A lower bound from overlapping impurity models for picene in the Hubbard model

The molecule is C₂₂H₁₄, with the SMILES c1ccc2c(c1)ccc1c2ccc2c3ccccc3ccc21. Its 22 carbons, numbered in that order, have one π orbital each, and the 26 bonds are 1–2–3–4–5–6, 7–8–…–22, 1–6, 4–10, 5–7, 9–22, 13–22 and 14–19. The Hamiltonian is H = −t Σ hᵢⱼ + U Σ nᵢ↑nᵢ↓, where hᵢⱼ = Σσ (c†ᵢσ cⱼσ + h.c.) hops along a bond. Here t = 1 and U = 2, so energies are in units of t.

We bound E₀, the lowest energy of this finite lattice model with 22 π electrons, by writing H as small impurity models plus free electrons.

Bounds are rounded outwards (lower ones down, upper ones up, after a tiny safety margin that can shift even round values). Gaps and their percentages come from the printed numbers.

The Hückel levels are ±2.535, ±2.296, ±1.936, ±1.561, ±1.534, ±1.366, ±1.202, ±1, ±0.859, ±0.680 and ±0.502, so 22 free electrons close a shell below a gap of 1.004. The best determinant found gives −19.943 and a matrix-product state of bond dimension 320 gives E₀ ≤ −21.337. The difference, 1.394, serves as the correlation energy.

Let P be the spin-summed density matrix of free electrons at a temperature τ. For τ = 0.5, the best of seven tried for single atoms, the chemical potential is 0.00 and the occupations, each rounded from its full value, are 1.99, 1.98, 1.96, 1.92, 1.91, 1.88, 1.83, 1.76, 1.70, 1.59, 1.46, 0.54, 0.41, 0.30, 0.24, 0.17, 0.12, 0.09, 0.08, 0.04, 0.02 and 0.01. In P, atom i is tied to just one other orbital, its bath fᵢ ∝ Σ Pᵢⱼcⱼ over j ≠ i. Since 2n↑n↓ = (n − 1)² + (n − 1), we take from H, for each atom, the two-orbital piece (nᵢ − 1)² − vΣσ(c†ᵢσfᵢσ + h.c.), with fᵢ normalized. What remains has no interaction, and the lowest energies of all the parts add up to a lower bound, although the fᵢ overlap. A piece's lowest energy is 0.5 − √(0.25 + 4v²). Below, fᵢ is row i of 100P, rounded and without its smallest entries, for the first of the equivalent atoms; v is tuned; and the slack is the piece's mean in the symmetry-averaged trial state less its bound.

atoms | fᵢ ∝ | v | energy ≥ | slack
1, 17 | 59c₆ + 57c₂ − 15c₄ − 7c₇ + 4c₉ + 3c₁₁ | 0.52 | −0.6540 | 0.046
2, 16 | 58c₃ + 57c₁ − 15c₅ − 6c₁₀ + 5c₈ | 0.45 | −0.5296 | 0.055
3, 15 | 58c₂ + 52c₄ − 17c₆ − 8c₁₁ − 5c₉ − 3c₇ | 0.49 | −0.6002 | 0.054
4, 14 | 52c₃ + 47c₅ + 46c₁₀ − 15c₁ − 13c₈ − 7c₁₂ | 0.51 | −0.6360 | 0.063
5, 19 | 51c₆ + 50c₇ + 47c₄ − 15c₂ − 12c₉ − 5c₁₁ + 3c₁₃ | 0.6 | −0.8001 | 0.056
6, 18 | 59c₁ + 51c₅ − 17c₃ − 8c₈ − 3c₁₀ | 0.43 | −0.4948 | 0.061
7, 20 | 59c₈ + 50c₅ − 13c₁₀ − 7c₁ − 7c₂₂ + 4c₁₂ − 3c₃ | 0.39 | −0.4265 | 0.070
8, 21 | 59c₇ + 51c₉ − 13c₄ − 8c₆ − 7c₂₁ + 5c₂ − 5c₁₃ − 4c₁₁ | 0.45 | −0.5296 | 0.058
9, 22 | 51c₈ + 47c₁₀ + 46c₂₂ − 14c₁₂ − 12c₅ − 7c₂₀ − 5c₃ + 4c₁ | 0.53 | −0.6721 | 0.067
10, 13 | 52c₁₁ + 47c₉ + 46c₄ − 13c₇ − 13c₁₃ − 6c₂ − 5c₂₁ − 3c₆ + 3c₁₉ | 0.53 | −0.6721 | 0.071
11, 12 | 59c₁₂ + 52c₁₀ − 14c₂₂ − 8c₃ − 7c₁₄ − 5c₅ − 4c₈ + 4c₂₀ + 3c₁ | 0.42 | −0.4776 | 0.064

The 22 pieces add up to at least −12.9852. H's one-body matrix less theirs has eigenvalues e = ±1.3652, ±1.1109, ±0.7907, ±0.5675, ±0.4939, ±0.3376, ±0.2077, ±0.1303, ±0.0619, ±0.0016 and ±0.0008, and the remainder is Σ e(n − 1) over those orbitals. With 22 electrons Σ e(n − 1) is at least −10.137, so E₀ ≥ −10.137 − 12.9852 = −23.1222. The 22 pieces' slacks add up to 1.330, which is 75% of the 1.7852 between this and the upper bound. The pieces take so much hopping that the gap at the Fermi level shrinks from 1.004 to almost nothing in the remainder.

With P unrounded, τ sets how far the baths reach. A piece can also be a bond with its baths (orthogonalized to it and each other), any one-body terms and tuned shares of U. Each bound is found and verified in about 0.5 s for atoms and 3.3 s for bonds, and gaps are shares of the correlation energy.

τ | neighbours' share of Σ Pᵢⱼ², i ≠ j | E₀ ≥ from 22 atoms | gap | E₀ ≥ from 26 bonds | gap
0.1 | 86% | −23.962 | 188% | −22.557 | 88%
0.2 | 87% | −23.693 | 169% | −22.384 | 75%
0.3 | 90% | −23.368 | 146% | −22.185 | 61%
0.5 | 95% | −23.073 | 125% | −22.034 | 50%
0.7 | 97% | −23.126 | 128% | −21.998 | 47%
1 | 99% | −23.394 | 148% | −22.084 | 54%
2 | 99.9% | −23.973 | 189% | −22.339 | 72%

Without baths, the bounds and gaps are −30.944 (689%) for atoms, −28.240 (495%) for bonds, −25.088 (269%) for triples and −23.017 (121%) for connected sets of four. At best, −21.998 ≤ E₀ ≤ −21.337. At other U, the best of those temperatures give:

U | best determinant | E₀ ≤ | τ | E₀ ≥ from atoms | gap | τ | E₀ ≥ from bonds | gap
0.5 | −28.193 | −28.279 | 0.2 | −28.473 | 226% | 0.1 | −28.350 | 83%
1 | −25.443 | −25.789 | 0.3 | −26.425 | 184% | 0.3 | −26.041 | 73%
4 | −11.976 | −14.630 | 1 | −18.018 | 128% | 1 | −15.849 | 46%
8 | −6.357 | −8.196 | 2 | −11.717 | 191% | 2 | −9.351 | 63%